Sturmian bounds for H₇⁶⁺ as a piece of the face-centred cubic lattice

Nuclei 1–7, each of charge 1, are fixed at (0,0,1), (0,1,0), (0,1,2), (1,0,0), (1,0,2), (1,1,1) and (2,2,1), in units of 2/√2. An electron in ℝ³, at distances r₁, …, r₇ from them, has H = −½Δ − 1/r₁ − … − 1/r₇ in atomic units. We enclose its ground energy E.

Bounds are rounded outwards (lower ones down, upper ones up), and the ratios Mv/v up for E's lower bound and down for its upper one. Gaps and percentages of −E come from the printed bounds.

The point group C₂v makes the sites within {2–5} equivalent. The table gives the distances Rᵢⱼ, the potential of the other charges Zⱼ, and ⟨H⟩ (rounded up) in each nucleus's own 1s orbital. Distances, overlaps and matrices are shown rounded, but used unrounded.
site | to 1 | to 2 | to 3 | to 4 | to 5 | to 6 | to 7 | Σ Zⱼ/Rᵢⱼ | 1s energy
1 | 0 | 2 | 2 | 2 | 2 | 2 | 4 | 2.75 | −3.11
2 | 2 | 0 | 2.83 | 2 | 3.46 | 2 | 3.46 | 2.43 | −2.84
6 | 2 | 2 | 2 | 2 | 2 | 0 | 2 | 3.00 | −3.33
7 | 4 | 3.46 | 3.46 | 3.46 | 3.46 | 2 | 0 | 1.90 | −2.37
Site 6 gives E ≤ −3.33, and merging all 7 units of charge gives E ≥ −24.5.

In the inner product of −½Δ + k²/2, k/rᵢ = Σₙ Pᵢₙ/n, where Pᵢₙ projects on the n² Sturmians of shell n about site i (hydrogen orbitals, all with exponent k). So H ≥ −k²/2 exactly when K = Σ ZᵢPᵢₙ/n is at most k (Birman–Schwinger). Past shell N, replacing 1/n by 1/(N+1) raises K and gives a lower bound on E, while replacing it by 0 gives an upper bound. As Σₙ Pᵢₙ = 1, either leaves a finite matrix.

For N = 1, K ≤ 3.5 + ½Σ ZᵢPᵢ₁, and that sum's nonzero eigenvalues are those of Mᵢⱼ = S(Rᵢⱼ)Zⱼ, with the overlap S(R) = (1+kR)e^(−kR). For a positive v, the top one lies between the least and greatest (Mv)ᵢ/vᵢ (Collatz–Wielandt). At k = 4.1, S(2) = 0.0025 and the rest are under 0.0005. With v = 1 the greatest ratio is 1.016. So K ≤ 3.5 + 1.016/2 ≤ 4.1, and E ≥ −8.405.
For the upper bound, K ≥ Σ ZᵢPᵢ₁. At k = 1.65, S(2) = 0.159, S(2.83) = 0.053, S(3.46) = 0.022 and S(4) = 0.010. Here are M, with its columns summed over equivalent sites, and a v:
M | 1 | 2–5 | 6 | 7 | v | Mv/v
1 | 1 | 0.634 | 0.159 | 0.010 | 14 | 1.672
2 | 0.159 | 1.234 | 0.159 | 0.022 | 11 | 1.662
6 | 0.159 | 0.634 | 1 | 0.159 | 15 | 1.666
7 | 0.010 | 0.088 | 0.159 | 1 | 5 | 1.699
So K reaches 1.662 ≥ 1.65, and E ≤ −1.36125.

More shells, with k tuned, give these bounds in interval arithmetic. Only functions invariant under C₂v are needed, as the ground state is positive.
N | functions | tail 7/(N+1) | lower | upper | gap/(−E) | time
1 | 4 | 7/2 | −8.03 | −1.37 | 183% | 40 ms
2 | 14 | 7/3 | −4.69 | −2.19 | 69% | 30 ms
3 | 35 | 7/4 | −3.87 | −2.91 | 26% | 30 ms
4 | 69 | 7/5 | −3.72 | −3.37 | 9.6% | 30 ms
6 | 193 | 1 | −3.664 | −3.619 | 1.2% | 80 ms
8 | 414 | 7/9 | −3.656 | −3.639 | 0.47% | 0.2 s
12 | 1259 | 7/13 | −3.6513 | −3.6463 | 0.14% | 1.7 s
14 | 1939 | 7/15 | −3.6507 | −3.6475 | 0.088% | 4.5 s
From N = 8 to 14 the gap falls like N^−3.0. The upper bound passes site 6's −3.33 by N = 4. An uncertified Ritz calculation in 337 Gaussians gives −3.6495.

A cut only misprices the weight beyond it. Here, uncertified, are the N = 14 trial state's weights ⟨Pᵢₙ⟩ in percent, the Gaussians' ⟨1/rᵢ⟩ = −∂E/∂Zᵢ, and the same derivative of the N = 2 lower bound.
site | n=1 | 2 | 3 | 4 | 5 | 6 | 7 | n>7 | ⟨1/rᵢ⟩ | at N=2
1 | 16.9 | 30.3 | 32.9 | 15.6 | 1.9 | 0.9 | 0.5 | 1.0 | 0.767 | 1.38
2 | 5.9 | 17.2 | 33.1 | 30.3 | 9.8 | 1.4 | 0.6 | 1.7 | 0.572 | 1.14
6 | 29.8 | 35.3 | 25.0 | 7.9 | 0.4 | 0.6 | 0.3 | 0.7 | 0.934 | 1.44
7 | 0.4 | 2.4 | 10.8 | 26.2 | 32.3 | 19.2 | 5.1 | 3.6 | 0.361 | 0.924
So ⟨−½Δ⟩ ≈ −3.649 + 0.767 + 4×0.572 + 0.934 + 0.361 ≈ 0.70. Cutting only some sites from 8 shells to 2 drops the lower bound from −3.656 to −4.075 for {2–5} (11% of −E), −3.864 for {7} (5.7%), −3.697 for {1} (1.1%) and −3.677 for {6} (0.58%).

Taking one nucleus away, with the others fixed, releases its repulsion less the rise in E:
removed | N | new E | repulsion lost | net energy released
1 | 12 | [−3.0163, −3.0116] | 2.75 | [2.1109, 2.1188]
2 | 7 | [−3.152, −3.130] | [2.4309, 2.4310] | [1.910, 1.936]
6 | 12 | [−2.9125, −2.9065] | 3 | [2.2558, 2.2650]
7 | 15 | [−3.3052, −3.3032] | [1.9047, 1.9048] | [1.5572, 1.5625]
Losing nucleus 6 provably releases most among these.